Magnetization steps of spins 1/2 and 3/2 on a 3×3 grid

Sites 1, 3, 5, 7, 9 have spin s = 1/2; sites 2, 4, 6, 8 have spin s = 3/2. H = Σ J Sᵢ·Sⱼ over 12 bonds:
J = 1 on 1–2, 1–4, 2–3, 2–5, 3–6, 4–5, 4–7, 5–6, 5–8, 6–9, 7–8, 8–9
Bound the lowest energy E(S) of each total spin. With M the total Sᶻ, which M are provably the ground state's in H − hM?

Bounds on E(S) are rounded outwards (lower ones down, upper ones up), and the largest ε is rounded up. Gaps, steps and percentages come from the printed numbers.

The polarized state has E(17/2) = 12×0.75 = 9. A magnon Σ uᵢS⁻ᵢ lowers this by ε if εuᵢ = Σⱼ J sⱼ(uᵢ − uⱼ). Here Σⱼ J sⱼ is 3 on {1,3,7,9}, 1.5 on {2,4,6,8} and 6 on {5}, which leads to ε(ε − 3/2)(ε − 3)(ε² − (9/2)ε + 3)²(ε² − (21/2)ε + 51/2) = 0. The largest ε is the top root of ε² − (21/2)ε + 51/2, just under 6.6862. With each spin split into 2s spins 1/2, magnons are bosons whose hard cores and SᶻSᶻ repulsion (J > 0) only raise the energy, so E(17/2 − k) ≥ 9 − 6.6862k, and ε is the saturation field.

For S = 9/2, split H − (16/5)M into solvable pieces, whose minima add up to a lower bound. S(A) sums the spins on the sites A, and a ⊗ b → c gives the sizes of two spins and of their sum. M′ is a piece's own M:
  (1/5) S₁·S₂ − (2/5)M′ is least at 1/2 ⊗ 3/2 → 1: (1/5)×(−5/4) − (2/5)×1 = −13/20; likewise S₁·S₄, S₂·S₃, S₃·S₆, S₄·S₇, S₆·S₉, S₇·S₈ and S₈·S₉
  (8/15) S₂·S(1,3) − (4/5)M′ is least at 3/2 ⊗ 1 → 1/2: (8/15)×(−5/2) − (4/5)×(1/2) = −26/15; likewise S₄·S(1,7), S₆·S(3,9) and S₈·S(7,9)
  (7/15) S₅·S(2,4,6,8) is least at 1/2 ⊗ 6 → 11/2: (7/15)×(−7/2) = −49/30
  (4/15) S(1,5)·S(2,4) − (4/5)M′ is least at 1 ⊗ 3 → 2: (4/15)×(−4) − (4/5)×2 = −8/3; likewise S(2,6)·S(3,5), S(4,8)·S(5,7) and S(5,9)·S(6,8)
Bonds in several pieces get their full J: 8/15 + 4/15 + 1/5 = 1 on 1–2; 7/15 + 2×4/15 = 1 on 2–5 (and bonds equivalent by symmetry). The pieces' fields total 3×4/5 + 2×2/5 = 16/5 on 1, 2, 3, 4, 6, 7, 8, 9; 4×4/5 = 16/5 on 5. The sum is −8×13/20 − 4×26/15 − 49/30 − 4×8/3 = −733/30, so at M = S, E(S) ≥ −733/30 + (16/5)S.

A moment bound minimizes ⟨H⟩ requiring only ⟨O†O⟩ ≥ 0 for spin polynomials O of a given degree (at degree 3, scalars and vectors on connected sites), and that S² acts as S(S+1) in the moments used. From degree 2 it also uses two facts about a sector's lowest state: ⟨[H, Sᵢ·Sⱼ×Sₖ]⟩ = 0, and ⟨[O, [H, O]]⟩ ≥ 0 for O = Σ c Sᵢ·Sⱼ. At S = 9/2 the sizes are 8 (<0.1 s), 85 (<0.1 s) and 261 (0.2 s) moments. Certified bounds on E(S), with the pieces retuned for each S:
S | multiplets | magnons ≥ | pieces ≥ | degree 1 ≥ | degree 2 ≥ | degree 3 ≥ | trial ≤
15/2 | 8 | 2.313 | 2.181 | −5.916 | 2.313 | 2.313 | 2.314
13/2 | 31 | −4.373 | −2.585 | −10.048 | −1.854 | −1.754 | −1.749
11/2 | 80 | −11.059 | −6.653 | −13.600 | −5.552 | −5.447 | −5.431
9/2 | 156 | −17.745 | −10.034 | −16.588 | −8.728 | −8.616 | −8.602
7/2 | 240 | −24.431 | −11.500 | −19.023 | −11.285 | −11.277 | −11.275
5/2 | 292 | −31.118 | −11.500 | −19.197 | −10.254 | −10.211 | −10.138
3/2 | 272 | −37.804 | −11.500 | −17.133 | −9.258 | −9.173 | −9.089
1/2 | 166 | −44.490 | −11.500 | −14.985 | −8.320 | −8.170 | −8.001

Relative to the spectrum's width, about 9 + 11.275 = 20.275, the worst gaps to the trial energies are 180% for magnons (at S = 1/2), 17% for pieces (at S = 1/2), 45% for degree 1 (at S = 5/2), 1.6% for degree 2 (at S = 1/2) and 0.83% for degree 3 (at S = 1/2).

M = S is lowest wherever its trial energy − hS is below the lower bound − hS′ of every other spin S′. That proves these steps below saturation:
  M = 7/2 between h = 0 and −8.616 + 11.275 = 2.659
  M = 9/2 between h = −8.602 + 11.277 = 2.675 and −5.447 + 8.602 = 3.155
  M = 11/2 between h = −5.431 + 8.616 = 3.185 and −1.754 + 5.431 = 3.677
  M = 13/2 between h = −1.749 + 5.447 = 3.698 and 2.313 + 1.749 = 4.062
  M = 15/2 between h = 2.314 + 1.754 = 4.068 and 9 − 2.314 = 6.686
The widest of these, at 7/17 of the full M, spans 40% of the saturation field. With the upper and lower bounds swapped, the same test shows that S = 1/2, 3/2 and 5/2 are never lowest at any h ≥ 0. The graph is bipartite, so Lieb–Mattis gives S = 7/2 at h = 0 without any numerics.